Two-electron density-matrix bounds for HCCCHNH with its H1–N–C1–C2 dihedral at 60°, (4e, 4o)

The model geometry is planar Cs, with these bond lengths in Å: C1–N 1.28; C1–C2 1.42; C2–C3 1.20; N–H1 1.02; C1–H2 1.07; C3–H3 1.05. Angles: C1–C2–C3 180°, C2–C3–H3 180°, C2–C1–N 124°, H2–C1–N 117°, H1–N–C1 116°. Dihedral: C2–C1–N–H1 0°. From there the two halves turn rigidly about C1–N, until the dihedral H1–N–C1–C2 is 60°. H is the Coulomb Hamiltonian of 4 electrons in the 4 natural orbitals of a singlet CASSCF/cc-pVDZ solution, with 12 inner orbitals kept full. This finite model is defined by its integrals in double precision, and its lower bounds say nothing about the continuum.

Orbitals (main atomic weights):
1: σ(C1–N); N 2p 53%, C1 2p 30%
2: π(C1–N); N 2p 54%, C1 2p 39%
3: π*(C1–N); C1 2p 52%, N 2p 39%
4: σ*(C1–N); N 2p 28%, C1 2p 27%, C1 2s 23%

The determinant Φ with occupations |2200⟩ lies at −169.6609 hartree. E is H's lowest singlet eigenvalue, in millihartree (mEh) from there, and −E will be called the correlation energy. How closely does each positivity condition bound E, and what does it forbid?

Energy bounds are rounded outwards (lower ones down, upper ones up). The gaps and percentages that follow come from the printed numbers, and are rounded down where marked ≥.

⟨H⟩ is linear in the one- and two-electron density matrices (the moments), so its minimum under conditions that every state obeys is a lower bound, here certified in interval arithmetic. The minimizing moments are called the optimum. With annihilators a, occupations n = a†a and their total N, ⟨B†B⟩ ≥ 0 for any linear combination B of monomials aa (D), a†a† (Q) or a†a (G). For aaa (T1) or a†aa (T2), the three-electron terms cancel in ⟨B†B + BB†⟩ ≥ 0. The moments are spin-invariant, and obey the sum rules ⟨X(N − 4)⟩ = ⟨XS_z⟩ = 0 for X = 1 or a†a. So the 4 electrons form 3 singlet and 3 triplet pairs, as do the 4 holes. The 86 distinct moments fill blocks of these sizes.
operators | size
D, Q, spin 0 | 10
D, Q, spin 1 | 6
G, spin 0 | 16
G, spin 1 | 16
T1, spin 1/2 | 20
T1, spin 3/2 | 4
T2, spin 1/2 | 64
T2, spin 3/2 | 24

H couples Φ by V = 163 mEh to a function with occupations |2020⟩ that lies Δ = 640 above it, so those two alone reach about Δ/2 − √(V² + Δ²/4) = −39. Full CI (20 singlet functions) gives a state Ψ with the leading weights |2200⟩ 0.944, |2020⟩ 0.041, |1111⟩ 0.010, |0202⟩ 0.0038, |0022⟩ 0.00047, |2002⟩ 0.00022 and occupations 1.981, 1.906, 0.094, 0.019. Ψ proves E ≤ −69.0873 and is numerically exact, so a lower bound's gap to that is its own slack. Among cheaper upper bounds, CISD (15 functions) gives −67.55 and CISDT (19 functions) gives −67.63.

In the ladder, Pauli caps each spin orbital at one electron. An eigenvalue is the least value of a condition's mean square over B with coefficients of norm 1, and the last column has those below −10⁻⁵ of the next two conditions, at each optimum.
conditions | E ≥ | gap | gap over −E | seconds | eigenvalues
D | −279 | 209.9127 | 304% | 0.01 | Q −0.91, G −1.9
D+Pauli | −279 | 209.9127 | 304% | 0.01 | Q −0.91, G −1.9
DQ | −195.9 | 126.8127 | 184% | 0.01 | G −0.32, T1 −0.14
DG | −72.06 | 2.9727 | 4.3% | 0.01 | Q −0.012, T1 −0.011
DQG | −70.921 | 1.8337 | 2.7% | 0.02 | T1 −0.0028, T2 −0.0048
DQG+T1 | −69.615 | 0.5277 | 0.76% | 0.02 | T2 −0.00069
DQG+T2 | −69.0997 | 0.0124 | 0.018% | 0.05 | –
DQG+T1+T2 | −69.0997 | 0.0124 | 0.018% | 0.06 | –

The D+Pauli optimum violates Q, for example on orbitals 1 [σ(C1–N)] and 2 [π(C1–N)]. Take B₁ = a†₂↑a†₂↓ and B₂ = a†₁↑a†₁↓.
rounded mean of | Ψ | D+Pauli
B₁†B₁ = (1−n₂↑)(1−n₂↓) = 1 − n₂↑ − n₂↓ + n₂↑n₂↓ | 0.042 | 0.154
B₂†B₂ = (1−n₁↑)(1−n₁↓) = 1 − n₁↑ − n₁↓ + n₁↑n₁↓ | 0.004 | 0.142
B₁†B₂ = a₂↓a₂↑a†₁↑a†₁↓ = a†₁↑a†₁↓a₂↓a₂↑ | 0.003 | −1.032
In the last column the cross term's size exceeds the Cauchy–Schwarz limit √(0.154×0.142) = 0.148. For B = B₁ + B₂, ⟨B†B⟩ = 0.154 + 0.142 − 2×1.032 = −1.768, against 0.052 in Ψ. In all, Q closes 40% of the D+Pauli gap. Imposing this 2×2 block alone gives E ≥ −217.6, or 74% of the gain from Q. All of Q on these 2 orbitals gives E ≥ −212.9, or 80% of that gain.

The DQ optimum violates G, for example on orbitals 1 [σ(C1–N)], 2 [π(C1–N)], 3 [π*(C1–N)] and 4 [σ*(C1–N)]. Take B₁ = a†₄↓a₁↓, B₂ = a†₃↑a₂↑ and B₃ = a†₁↑a₄↑.
rounded mean of | Ψ | DQ
B₁†B₁ = n₁↓(1−n₄↓) = n₁↓ − n₁↓n₄↓ | 0.990 | 0.943
B₂†B₂ = n₂↑(1−n₃↑) = n₂↑ − n₂↑n₃↑ | 0.952 | 0.943
B₃†B₃ = (1−n₁↑)n₄↑ = n₄↑ − n₁↑n₄↑ | 0.009 | 0.057
B₁†B₂ = a†₁↓a₄↓a†₃↑a₂↑ = −a†₁↓a†₃↑a₄↓a₂↑ | −0.009 | 0.000
B₁†B₃ = a†₁↓a₄↓a†₁↑a₄↑ = a†₁↑a†₁↓a₄↓a₄↑ | −0.064 | −0.231
B₂†B₃ = a†₂↑a₃↑a†₁↑a₄↑ = −a†₁↑a†₂↑a₄↑a₃↑ | 0.034 | 0.231
For B = B₁ − B₂ + 3B₃, the last column gives ⟨B†B⟩ = 0.943 + 0.943 + 9×0.057 − 2×0.000 − 6×0.231 − 6×0.231 = −0.373, against 1.453 in Ψ. In all, G closes 99% of the DQ gap. Imposing this 3×3 block alone gives E ≥ −170.8, or 20% of the gain from G.

The DG optimum violates Q, for example on orbitals 1 [σ(C1–N)], 2 [π(C1–N)] and 3 [π*(C1–N)]. Take B₁ = a†₃↑a†₃↓, B₂ = a†₂↑a†₂↓ and B₃ = a†₁↑a†₁↓.
rounded mean of | Ψ | DG
B₁†B₁ = (1−n₃↑)(1−n₃↓) = 1 − n₃↑ − n₃↓ + n₃↑n₃↓ | 0.948 | 0.947
B₂†B₂ = (1−n₂↑)(1−n₂↓) = 1 − n₂↑ − n₂↓ + n₂↑n₂↓ | 0.042 | 0.048
B₃†B₃ = (1−n₁↑)(1−n₁↓) = 1 − n₁↑ − n₁↓ + n₁↑n₁↓ | 0.004 | 0.006
B₁†B₂ = a₃↓a₃↑a†₂↑a†₂↓ = a†₂↑a†₂↓a₃↓a₃↑ | −0.198 | −0.208
B₁†B₃ = a₃↓a₃↑a†₁↑a†₁↓ = a†₁↑a†₁↓a₃↓a₃↑ | −0.012 | −0.030
B₂†B₃ = a₂↓a₂↑a†₁↑a†₁↓ = a†₁↑a†₁↓a₂↓a₂↑ | 0.003 | −0.004
For B = B₁ + 4B₂ + 4B₃, the last column gives ⟨B†B⟩ = 0.947 + 16×0.048 + 16×0.006 − 8×0.208 − 8×0.030 − 32×0.004 = −0.221, against 0.100 in Ψ. In all, Q closes 38% of the DG gap. Imposing this 3×3 block alone gives E ≥ −71.50, or 49% of the gain from Q. All of Q on these 3 orbitals gives E ≥ −71.44, or 54% of that gain.

The DQG optimum violates T1, for example on orbitals 1 [σ(C1–N)], 2 [π(C1–N)] and 3 [π*(C1–N)]. Take B₁ = a₃↓a₂↑a₁↑ and B₂ = a₃↑a₂↑a₁↓ (braces are anticommutators).
rounded mean of | Ψ | DQG
{B₁†, B₁} = n₁↑n₂↑n₃↓ + (1−n₁↑)(1−n₂↑)(1−n₃↓) = 1 − n₁↑ − n₂↑ − n₃↓ + n₁↑n₂↑ + n₁↑n₃↓ + n₂↑n₃↓ | 0.0024 | 0.0009
{B₂†, B₂} = n₁↓n₂↑n₃↑ + (1−n₁↓)(1−n₂↑)(1−n₃↑) | 0.0011 | 0.0004
{B₁†, B₂} = [n₂↑ + (1−n₂↑)]a†₁↑a†₃↓a₃↑a₁↓ = a†₁↑a†₃↓a₃↑a₁↓ | 0.0016 | 0.0020
In the last column the cross term's size exceeds the Cauchy–Schwarz limit √(0.0009×0.0004) = 0.0006. For B = B₁ − B₂, ⟨B†B + BB†⟩ = 0.0009 + 0.0004 − 2×0.0020 = −0.0027, against 0.0003 in Ψ. In all, T1 closes 71% of the DQG gap. Imposing this 2×2 block alone gives E ≥ −70.868, or 4.1% of the gain from T1. All of T1 on these 3 orbitals gives E ≥ −70.796, or 9.6% of that gain.

T2 closes 99.3% of the DQG gap. Its eigenvalue −0.0048 at that optimum belongs to B = 0.66 a†₂↓a₃↓a₂↑ − 0.37 n₂↑a₃↑ + 0.28 n₂↓a₃↑ + 0.25 a†₁↓a₄↓a₂↑ − 0.23 n₃↓a₃↑ + …

T2 closes 98% of the DQG+T1 gap. Its eigenvalue −0.00069 at that optimum belongs to B = 0.51 n₃↑a₂↑ + 0.48 a†₂↓a₃↓a₂↑ + 0.33 a†₃↓a₃↑a₂↓ − 0.28 n₂↑a₃↑ − 0.25 n₃↓a₃↑ + …

The optima's moments, here and above, are uncertified. In this selection, n with no arrow counts both spins, and S is an orbital's spin.
rounded mean of | Ψ | DQG+T1+T2 | DQG+T1 | DQG | DQ
n₁ | 1.981 | 1.981 | 1.980 | 1.980 | 1.887
n₂ | 1.906 | 1.906 | 1.906 | 1.900 | 1.886
n₃ | 0.094 | 0.094 | 0.094 | 0.100 | 0.114
n₄ | 0.019 | 0.019 | 0.020 | 0.020 | 0.114
a†₃↑a†₃↓a₂↓a₂↑ | −0.198 | −0.198 | −0.198 | −0.207 | −0.231
a†₄↑a†₄↓a₁↓a₁↑ | −0.064 | −0.064 | −0.065 | −0.072 | −0.231
a†₄↑a†₄↓a₂↓a₂↑ | −0.015 | −0.014 | −0.014 | −0.016 | −0.012
S₁·S₄ | −0.006 | −0.006 | −0.007 | −0.006 | 0.000
S₂·S₃ | −0.006 | −0.006 | −0.006 | −0.004 | 0.000

So −69.0997 ≤ E ≤ −69.0873. CISD provably holds at least 67.55/70.921 ≥ 95.2% of the correlation energy by DQG, and 67.55/69.0997 ≥ 97.7% by DQG+T1+T2.